A contact force in a quadratic-plus-quartic potential

(a) A particle on the line has H = −d²/dx² − 4δ(x) + V with V = x⁴/4 + x²/4 (ħ²/2m = 1). Enclose its lowest energy E₀.
(b) As in (a), with V = x⁴/2 + x²/4.

Bounds are rounded outwards (lower ones down, upper ones up). Gaps and percentages come from the rounded numbers as printed.

(a) The ground state is even, so work on x > 0. The energy is ∫(ψ′² + Vψ²) − 2ψ(0)². Completing the square with any W gives ∫((ψ′ + Wψ)² + Uψ²), with U = V + W′ − W², plus a boundary term. The boundary term is (W(0) − 2)ψ(0)², so W(0) = 2 gives E₀ ≥ inf U.

For W = 2, U = x⁴/4 + x²/4 − 4, and
  U + 4 = x⁴/4 + x²/4 ≥ 0
so E₀ ≥ −4.

With W = 2 + ax, inf U is largest near a = 0.0348. For W = 2 + x/20, U = x⁴/4 + x²/4 + 1/20 − (x²/400 + x/5 + 4), and
  U + 3229/810 = x⁴/4 + 99x²/400 − x/5 + 59/1620 = (x − 1/3)²(x²/4 + x/6 + 59/180) + 11x²/3600 ≥ 0
so E₀ ≥ −3229/810 > −3.9865.

With W = 2 + ax + bx², inf U is largest near a = 0.0380 and b = 0.103. For W = 2 + 3x/80 + 3x²/32, U = x⁴/4 + x²/4 + 3x/16 + 3/80 − (9x⁴/1024 + 9x³/1280 + 2409x²/6400 + 3x/20 + 4), and
  U + 317/80 = x(x − 2/5)²(247x/1024 + 213/1600) + (169/3200)x(x − 36/65)² ≥ 0
so E₀ ≥ −317/80 = −3.9625.

Upper bound. In this form of the energy a trial state needs no condition at 0. Take ψ = (1 + x/2)φ with φ = e^(−5x/2), so that ψ′/φ = −5x/4 − 2. Averaging over the normalized φ², ⟨xⁿ⁺¹⟩/⟨xⁿ⟩ = (n + 1)/5, so ⟨x⟩ = 1/5, ⟨x²⟩ = 2/25, ⟨x³⟩ = 6/125, ⟨x⁴⟩ = 24/625, ⟨x⁵⟩ = 24/625 and ⟨x⁶⟩ = 144/3125. Then
  norm = ⟨x²/4 + x + 1⟩ = 1/50 + 1/5 + 1 = 61/50
  kinetic = ⟨25x²/16 + 5x + 4⟩ = 1/8 + 1 + 4 = 41/8
  potential = ⟨x⁶/16 + x⁵/4 + 5x⁴/16 + x³/4 + x²/4⟩ = 9/3125 + 6/625 + 3/250 + 3/250 + 1/50 = 353/6250
Also ψ(0)²/∫φ² = 5, so E₀ ≤ (41/8 + 353/6250 − 10)/(61/50) < −3.9496.

So −3.9625 ≤ E₀ ≤ −3.9496, a gap of 27% of the height above the sum of min V and the bare contact level (0.0484). Numerically (uncertified) E₀ ≈ −3.95159. On the same scale the lower bounds −4.0000, −3.9865 and −3.9625 miss it by 100%, 72% and 23%, and the upper by 4.1%.

(b) The boundary term is (W(0) − 2)ψ(0)², so W(0) = 2 gives E₀ ≥ inf U.

For W = 2, U = x⁴/2 + x²/4 − 4, and
  U + 4 = x⁴/2 + x²/4 ≥ 0
so E₀ ≥ −4.

With W = 2 + ax + bx², inf U is largest near a = 0.0451 and b = 0.144. For W = 2 + 9x/200 + 3x²/20, U = x⁴/2 + x²/4 + 3x/10 + 9/200 − (9x⁴/400 + 27x³/2000 + 24081x²/40000 + 9x/50 + 4), and
  U + 791/200 = x(x − 1/2)²(191x/400 + 12551/30000) + (1369/30000)x(x − 43/74)² ≥ 0
so E₀ ≥ −791/200 = −3.955.

Upper bound. Take ψ = (1 + x/2)φ with φ = e^(−5x/2), so that ψ′/φ = −5x/4 − 2. Averaging over the normalized φ², ⟨xⁿ⁺¹⟩/⟨xⁿ⟩ = (n + 1)/5, so ⟨x⟩ = 1/5, ⟨x²⟩ = 2/25, ⟨x³⟩ = 6/125, ⟨x⁴⟩ = 24/625, ⟨x⁵⟩ = 24/625 and ⟨x⁶⟩ = 144/3125. Then
  norm = ⟨x²/4 + x + 1⟩ = 1/50 + 1/5 + 1 = 61/50
  kinetic = ⟨25x²/16 + 5x + 4⟩ = 1/8 + 1 + 4 = 41/8
  potential = ⟨x⁶/8 + x⁵/2 + 9x⁴/16 + x³/4 + x²/4⟩ = 18/3125 + 12/625 + 27/1250 + 3/250 + 1/50 = 491/6250
Also ψ(0)²/∫φ² = 5, so E₀ ≤ (41/8 + 491/6250 − 10)/(61/50) < −3.9315.

So −3.9550 ≤ E₀ ≤ −3.9315, a gap of 37% of the height above the sum of min V and the bare contact level (0.0639). Numerically (uncertified) E₀ ≈ −3.93614. On the same scale the lower bounds −4.0000 and −3.9550 miss it by 100% and 30%, and the upper by 7.3%.